Barta bounds for the 2sσ level of CH⁶⁺ at R = 1

An electron in ℝ³ has H = −½Δ − 6/r_A − 1/r_B in atomic units, with A and B fixed 1 apart. With ξ = r_A+r_B and η = r_B−r_A, 2sσ is f(ξ)g(η), where f has one node and g has no node. We enclose its energy E without any integral.

Bounds are rounded outwards (lower ones down, upper ones up). Gaps come from the printed bounds.

For E = −2p², 2r_Ar_B(H−E) acts on fg as the sum of
X = −(ξ²−1)∂² − 2ξ∂ + p²(ξ²−1) − 7ξ and Y = −(1−η²)∂² + 2η∂ + p²(1−η²) − 5η.
X's second eigenvalue α and Y's lowest β grow with p and cancel at 2sσ, so α + β ≥ 0 at some p proves E ≥ −2p². Barta's inequality, applied between the nodes, keeps them within the ranges of Xf/f and Yg/g for trial functions with the right numbers of nodes. These ratios have poles unless Xf and Yg vanish at the nodes.

From below, take p = 1.61, t = (ξ−1)/(ξ+1) in [0,1), and f = (ξ+1)^(1.18) e^(−1.61ξ)h(t). Then Xf/f has the term (3.22×2.18 − 7)ξ ≥ 0.0196, and the rest is −4.9796 − 1.3924t − [t(1−t)²h″ + (1 − 6.08t − 1.36t²)h′]/h. Put h = (t−0.159)exp(∫v dt) with v ≈ 0.0049, which makes Xf vanish at 0.159. That makes the rest
1.3048 + 0.0154t − 0.0031t² − (2×10⁻⁵)t³,
which runs from 1.3048 at t = 0 to 1.3171 at 1. Adding the ξ term's 0.0196, α ≥ 1.324.
Put g = exp(∫v dη) with v = 1.97 − 0.12η. Then Yg/g = 2.5921 − 5η − 2.5921η² − (1−η²)(3.7609 − 0.4728η + 0.0144η²) + 2η(1.97 − 0.12η)
= −1.1688 − 0.5872η + 0.9144η² − 0.4728η³ + 0.0144η⁴,
whose turning and end values are 0.8200 at η = −1, −1.2925 at 0.55, −1.2895 at 0.79 and −1.3000 at 1. So β ≥ −1.300, α + β ≥ 0.024, and E ≥ −2(1.61)² ≥ −5.185. Here and below, coefficients are shown rounded, but each step and value uses the exact ones.

From above, take p = 1.58, and f = (ξ+1)^(1.21) e^(−1.58ξ)h(t). Then Xf/f has the term (3.16×2.21 − 7)ξ ≤ −0.0164, and the rest is −5.034 − 1.464t − [t(1−t)²h″ + (1 − 5.9t − 1.42t²)h′]/h. Put h = (t−0.163)exp(∫v dt) with v ≈ −0.003, which makes Xf vanish at 0.163. That makes the rest
1.104 − 0.068t + 0.001t² − (6×10⁻⁶)t³,
which runs from 1.104 at t = 0 to 1.037 at 1. Adding the ξ term's −0.0164, α ≤ 1.09.
Put g = exp(∫v dη) with v = 2.45 − 0.61η. Then Yg/g = 2.496 − 5η − 2.496η² − (1−η²)(5.393 − 2.989η + 0.372η²) + 2η(2.45 − 0.61η)
= −2.896 + 2.889η + 1.304η² − 2.989η³ + 0.372η⁴,
whose turning and end values are −1.120 at η = −1, −3.647 at −0.43, −1.128 at 0.80 and −1.320 at 1. So β ≤ −1.12, α + β ≤ −0.03, and E ≤ −2(1.58)² ≤ −4.99.

At p = 1.61, α's floor 1.324 becomes −0.70 with the node 0.159 at 0.149 and 0.67 with the node 0.159 at 0.169. At p = 1.61, β's floor −1.300 becomes −5.24 without the coefficient 1.97 and −1.51 without the coefficient −0.12. Without (ξ+1)^(1.18), Xf/f would fall like −3.78ξ and give no bound.

Tuning p, the nodes and the polynomials in the two exponents, of the listed degrees in t and η, gives these bounds on E. It starts from a fit to the finite-difference results below. The slack is how far the floors lie under α and β at the true p.
degrees | lower | upper | gap/(−E) | slack under α, β | time
1, 0 | −8.21 | −2.14 | 118% | 0.0004, 4 | 80 ms
1, 1 | −5.19 | −4.33 | 17% | 0.0004, 0.06 | 70 ms
2, 2 | −5.16 | −5.03 | 2.5% | 1×10⁻⁵, 0.01 | 90 ms
2, 3 | −5.150 | −5.125 | 0.49% | 1×10⁻⁵, 0.003 | 90 ms
3, 4 | −5.1482 | −5.1431 | 0.099% | <10⁻⁶, 0.001 | 80 ms
4, 6 | −5.14763 | −5.14717 | 0.0089% | <10⁻⁶, 0.0002 | 0.1 s
5, 8 | −5.147539 | −5.147469 | 0.0014% | <10⁻⁶, 5×10⁻⁵ | 0.2 s

Finite differences, uncertified, give E ≈ −5.14751 and α = −β ≈ 1.290, with f vanishing at t ≈ 0.160. At degree 2, the best Yg/g touches its floor at 0.55 (weight 0.56) and 1.00 (weight 0.44), the weights being the Lagrange multipliers of the search for the highest floor. As a distribution these have ⟨η⟩ = 0.75 and ⟨η²⟩ = 0.61, against the true 0.74 and 0.61.